Two electrons on a ring with a barrier

Two electrons (ħ = m = 1) move in the continuum on a ring of circumference 6, with −3 ≤ x ≤ 3, in the potential v(x) = 0.5χ[−0.5, 0.5], where χ is 1 on its interval and 0 elsewhere. They have the softened Coulomb repulsion w(r) = 1/√(r² + 0.0625) along the chord r = (6/π)|sin(πΔx/6)|. E is the lowest singlet without flux. What does a flux Φ of half a quantum do?

Bounds, including those on w and one-electron levels, are rounded outwards (lower ones down, upper ones up). Gaps come from the printed numbers.

The lowest one-electron levels are:
Φ | orbital | free wavenumber | energy to first order in v | certified at least
0 | 1 | 0 | 0 + 0.083 | 0.060
0 | 2, 3 | ±(1/3)π | 0.548 + 0.083 ± 0.069 | 0.561, 0.703
0 | 4, 5 | ±(2/3)π | 2.193 + 0.083 ± 0.034 | 2.239, 2.321
½ | 1, 2 | ±(1/6)π | 0.137 + 0.083 ± 0.080 | 0.140, 0.275
Dropping w gives E ≥ 2 × 0.060 = 0.120, and w ≥ w(6/π) ≥ 0.519 raises that to 0.639.

A preliminary trial state gives E ≤ 0.99. Bazley's inequality w ≥ P[P(w + c)⁻¹P]⁻¹P − c holds for any projection P and shift c > 0. If P keeps the orbital products with energy under the cutoff 0.99 + c, all others stay at or above 0.99, and a finite matrix gives the bound. For the orbitals (1,1) alone, ⟨w⟩ ≈ 1.185 would become 1/0.9457 − 0.2 ≈ 0.857 at c = 0.2. The cutoff 1.19 keeps (1,1), (1,2), (1,3) and (2,2), where 1/(w + 0.2) ≈ [[0.946, 0, −0.105, −0.261], [0, 0.706, 0, 0], [−0.105, 0, 0.764, 0.070], [−0.261, 0, 0.070, 0.939]]. From unrounded entries and orbital energies, H becomes [[1.079, 0, 0.131, 0.313], [0, 1.838, 0, 0], [0.131, 0, 1.896, −0.063], [0.313, 0, −0.063, 2.080]], which gives 0.967. The final trial state's main configurations in the first eight orbitals have these uncertified weights.
orbitals | energy | in that matrix's lowest state | in the final trial state
(1,1) | 2 × 0.060 = 0.120 | 0.9009 | 0.8381
(2,2) | 2 × 0.561 = 1.122 | 0.0758 | 0.0915
(3,3) | 2 × 0.703 = 1.406 | left out | 0.0415
(1,3) | 0.060 + 0.703 = 0.763 | 0.0233 | 0.0279
(4,4) | 2 × 2.239 = 4.478 | left out | 0.0004
(5,5) | 2 × 2.321 = 4.642 | left out | 0.0003
all others | – | under 0.0005 | 0.0003

Rayleigh–Ritz gives upper bounds, and gaps are relative to w's effect, 0.870.
c | cutoff | states | lower | upper | gap | time
0.2 | 1.19 | 4 | 0.96 | 1.08 | 14% | 40 ms
3 | 3.99 | 12 | 0.9876 | 0.9942 | 0.76% | 40 ms
10 | 10.99 | 34 | 0.98955 | 0.99010 | 0.063% | 40 ms
30 | 30.99 | 94 | 0.989803 | 0.989859 | 0.0064% | 50 ms
So 0.989803 ≤ E ≤ 0.989859. The trial state has ⟨w⟩ ≈ 0.702 and largest natural occupations 1.722, 0.183, 0.094, 0.001.

The same method encloses the other states.
state | bound without w | main orbitals and weight | lower | upper | minus E
lowest triplet at Φ = 0 | 0.621 | (1,2), 99% | 1.252917 | 1.252936 | [0.263058, 0.263133]
lowest singlet at Φ = ½ | 0.280 | (1,1), 57% | 1.196845 | 1.196900 | [0.206986, 0.207097]
lowest triplet at Φ = ½ | 0.415 | (1,2), 99% | 1.050889 | 1.050911 | [0.061030, 0.061108]
The flux raises the ground state by between 0.061030 and 0.061108. The ground state is a singlet at Φ = 0 and a triplet at Φ = ½.

Other repulsions give:
w | ground state at Φ = 0 | at Φ = ½ | shift
0.1/√(r² + 0.0625) | singlet [0.23416, 0.23418] | singlet [0.41287, 0.41289] | [0.17869, 0.17873]
0.25/√(r² + 0.0625) | singlet [0.38804, 0.38807] | triplet [0.57756, 0.57758] | [0.18949, 0.18954]
0.5/√(r² + 0.0625) | singlet [0.61168, 0.61174] | triplet [0.73713, 0.73716] | [0.12539, 0.12548]
1.5/√(r² + 0.0625) | singlet [1.32565, 1.32570] | triplet [1.35884, 1.35888] | [0.03314, 0.03323]